Handy–Bessis bounds for the well x¹² + 0.1x⁸ + 6x⁶ + 0.5x⁴

A particle on the whole line has H = ½p² + V, with V = x¹² + 0.1x⁸ + 6x⁶ + 0.5x⁴ and ħ = m = 1. Bound the lowest level, E₀.

Bounds, including derived ones, are rounded outwards (lower ones down, upper ones up). Widths come from the printed numbers.

The lowest state has no node, so μₜ = ∫xᵗψ dx are the moments of a positive measure. For a test function h, (H − E)h = R with
  R = −0.5h″ + (x¹² + 0.1x⁸ + 6x⁶ + 0.5x⁴ − E)h.
At E = E₀, ∫Rψ dx = 0. Taking h = xᵗ for even t gives
  μₜ₊₁₂ + 0.1μₜ₊₈ + 6μₜ₊₆ + 0.5μₜ₊₄ − Eμₜ − 0.5t(t − 1)μₜ₋₂ = 0
With μ₀ = 1, in terms of E, μ₂, μ₄, μ₆, μ₈ and μ₁₀,
  μ₁₂ = E − 0.5μ₄ − 6μ₆ − 0.1μ₈
  μ₁₄ = 1 + Eμ₂ − 0.5μ₆ − 6μ₈ − 0.1μ₁₀
  μ₁₆ = −0.1E + 6μ₂ + 0.05μ₄ + Eμ₄ + 0.6μ₆ − 0.49μ₈ − 6μ₁₀
  μ₁₈ = −0.1 − 6E − 0.1Eμ₂ + 18μ₄ + 36.05μ₆ + Eμ₆ + 1.2μ₈ − 0.49μ₁₀
  μ₂₀ = −6 − 0.49E − 0.6μ₂ − 6Eμ₂ + 0.245μ₄ − 0.1Eμ₄ + 33.94μ₆ + 36.099μ₈ + Eμ₈ + 1.2μ₁₀

Their Hankel matrix must be positive. For instance,
  μ₈μ₁₂ − μ₁₀² = Eμ₈ − μ₁₀² − 0.5μ₄μ₈ − 6μ₆μ₈ − 0.1μ₈² ≥ 0
  μ₁₀μ₁₄ − μ₁₂² = −E² + μ₁₀ + Eμ₄ + 12Eμ₆ + 0.2Eμ₈ − 0.1μ₁₀² + Eμ₁₀μ₂ − 0.5μ₁₀μ₆ − 6μ₁₀μ₈ − 0.25μ₄² − 6μ₄μ₆ − 0.1μ₄μ₈ − 36μ₆² − 1.2μ₆μ₈ − 0.01μ₈² ≥ 0
Where that fails, some h has R > 0, which the integral above forbids at E₀. At E = 0.9,
  h = x⁴ − 3.6x² + 3.4
  h″ = 12x² − 7.2
  R = x¹⁶ − 3.6x¹⁴ + 3.5x¹² + 5.64x¹⁰ − 20.76x⁸ + 18.6x⁶ + 0.8x⁴ − 2.76x² + 0.54
R is positive, with minimum 0.12 at x ≈ ±0.503. As h > 0 too, the local energy E + R/h exceeds E, and E₀ > 0.9 (Barta).
At E = 1.4,
  h = x⁶ − 8x⁴ + 21x² − 15.3
  h″ = 30x⁴ − 96x² + 42
  R = x¹⁸ − 8x¹⁶ + 21.1x¹⁴ − 10.1x¹² − 45.4x¹⁰ + 120.47x⁸ − 82.7x⁶ − 11.45x⁴ + 18.6x² + 0.42
R is positive, with minimum 0.42 at x = 0. Here h changes sign at x ≈ ±1.09. Kept only where h < 0, so that hR < 0, the test function is a trial state of energy below E, so E₀ < 1.4.
The table has the best bounds found as more moments are used, each with an exactly checked h. Diagonalization guides the search for E. The interval's width is relative to the first excitation energy, E₁ − E₀ ≈ 3.16.

moments up to | largest parity block | E₀ | width | seconds
x¹² | 4 | ≥ −0.1 | — | 0.02
x¹⁴ | 4 | ≥ −0.1 | — | 0.02
x¹⁶ | 5 | ≥ 0.97 | — | 0.03
x²⁰ | 6 | [1.03, 1.150] | 0.038 | 0.04
x²⁴ | 7 | [1.1248, 1.149] | 0.0077 | 0.05
x²⁸ | 8 | [1.12889, 1.12924] | 1.1×10⁻⁴ | 0.06
x³² | 9 | [1.12906, 1.12921] | 4.7×10⁻⁵ | 0.06
x⁴⁰ | 11 | [1.1291473, 1.1291508] | 1.1×10⁻⁶ | 0.1

Any positive factor may multiply both the measure and the test function, which changes the recursion. With moments up to x²⁰, and factors scaled to the diagonalized state's size:

factor | E₀ | width
exp(−0.7x²) | [1.091, 1.20] | 0.034
exp(−2x²) | [1.089, 1.164] | 0.024
exp(−4x²) | [1.086, 1.22] | 0.042
exp(−x⁴) | [1.100, 1.22] | 0.038
exp(−2x⁴) | [0.92, 1.30] | 0.12
exp(−5x⁴) | ≤ 1.8 | —

With the factor exp(−2x²),
  R = −0.5h″ + 4xh′ + (x¹² + 0.1x⁸ + 6x⁶ + 0.5x⁴ − 8x² + 2 − E)h
  μₜ₊₁₂ + 0.1μₜ₊₈ + 6μₜ₊₆ + 0.5μₜ₊₄ − 8μₜ₊₂ + [2(2t + 1) − E]μₜ − 0.5t(t − 1)μₜ₋₂ = 0
At E = 1.07,
  h = x⁸ − 3.5x⁶ + 0.5x⁴ + 4x² + 4.4
  h′ = 8x⁷ − 21x⁵ + 2x³ + 8x
  h″ = 56x⁶ − 105x⁴ + 6x² + 8
  R = x²⁰ − 3.5x¹⁸ + 0.6x¹⁶ + 9.65x¹⁴ − 16.05x¹² − 6.35x¹⁰ + 85.62x⁸ − 90.855x⁶ + 31.165x⁴ − 2.48x² + 0.092
R is positive, with minimum 0.035 at x ≈ ±0.224. Also h > 0, so E₀ > 1.07.
At E = 1.18,
  h = x⁶ + 0.1x⁴ − 1.2x² − 1.45
  h′ = 6x⁵ + 0.4x³ − 2.4x
  h″ = 30x⁴ + 1.2x² − 2.4
  R = x¹⁸ + 0.1x¹⁶ − 1.1x¹⁴ + 4.56x¹² + 0.98x¹⁰ − 15.295x⁸ + 14.72x⁶ − 4.443x⁴ + 0.416x² + 0.011
R is positive, with minimum 0.0092 at x ≈ ±0.482. Here h changes sign at x ≈ ±1.20, so E₀ < 1.18.

moments up to | E₀ with this factor | width | seconds
x¹² | ≥ −1.3 | — | 0.02
x¹⁴ | [0.92, 2.6] | 0.53 | 0.03
x¹⁶ | [0.92, 1.38] | 0.15 | 0.03
x²⁰ | [1.089, 1.164] | 0.024 | 0.03
x²⁴ | [1.1259, 1.135] | 0.0029 | 0.04
x²⁸ | [1.1282, 1.12949] | 4.1×10⁻⁴ | 0.05
x³² | [1.129112, 1.12932] | 6.6×10⁻⁵ | 0.06
x⁴⁰ | [1.1291482, 1.1291537] | 1.7×10⁻⁶ | 0.1

Together, these bounds put E₀ in [1.1291482, 1.1291508].

Perturbation theory about the oscillator 8x², whose lowest state is exp(−2x²), multiplies that state by 1 + h₁ + h₂ + …, with
  h₁ = (2982795x² − 1265820x⁴ − 1219136x⁶ − 202368x⁸ − 135168x¹⁰ − 81920x¹²)/3932160
Its partial sums, of the terms as rounded, compare with the best bounds on E₀ as follows.

order | energy term | sum | (sum − nearer bound)/(E₁ − E₀)
0 and 1 | ≈ 1.241 | 1.241 | 0.035
2 | ≈ −0.407 | 0.834 | −0.093
3 | ≈ 18.942 | 19.776 | 5.9
4 | ≈ −5763.932 | −5744.156 | −1800

Let E* be the lowest level for odd states. With test functions x exp(−2x²) h,
  R = −0.5h″ + (4x − x⁻¹)h′ + (x¹² + 0.1x⁸ + 6x⁶ + 0.5x⁴ − 8x² + 6 − E)h
  μₜ₊₁₂ + 0.1μₜ₊₈ + 6μₜ₊₆ + 0.5μₜ₊₄ − 8μₜ₊₂ + [2(2t + 3) − E]μₜ − 0.5t(t + 1)μₜ₋₂ = 0
  μ₁₂ = −6 + E + 8μ₂ − 0.5μ₄ − 6μ₆ − 0.1μ₈
  μ₁₄ = 3 − 14μ₂ + Eμ₂ + 8μ₄ − 0.5μ₆ − 6μ₈ − 0.1μ₁₀
  μ₁₆ = 0.6 − 0.1E + 9.2μ₂ − 21.95μ₄ + Eμ₄ + 8.6μ₆ − 0.49μ₈ − 6μ₁₀
At E = 4.23,
  h = x⁸ − 2.7x⁶ + 1.66x² + 3.2
  h′ = 8x⁷ − 16.2x⁵ + 3.32x
  h″ = 56x⁶ − 81x⁴ + 3.32
  R = x²⁰ − 2.7x¹⁸ + 0.1x¹⁶ + 7.39x¹⁴ − 12.5x¹² − 9.184x¹⁰ + 65.65x⁸ − 85.549x⁶ + 45.02x⁴ − 9.3818x² + 0.684
R is positive, with minimum 0.022 at x ≈ ±0.425. Also h > 0, so E* > 4.23.
At E = 4.4,
  h = x¹⁰ − 10x⁸ + 27x⁶ + 10x⁴ − 23.5x² − 43
  h′ = 10x⁹ − 80x⁷ + 162x⁵ + 40x³ − 47x
  h″ = 90x⁸ − 560x⁶ + 810x⁴ + 120x² − 47
  R = x²² − 10x²⁰ + 27.1x¹⁸ + 15x¹⁶ − 80.3x¹⁴ + 107x¹² + 192.75x¹⁰ − 747.3x⁸ + 701.45x⁶ − 224.5x⁴ + 18.4x² + 1.7
R is positive, with minimum 0.42 at x ≈ ±0.538. Here h changes sign at x ≈ ±1.26, so E* < 4.4.
Moments up to x⁴⁰ put E* in [4.2865842, 4.286602], and E* − E₀ in [3.1574334, 3.1574538].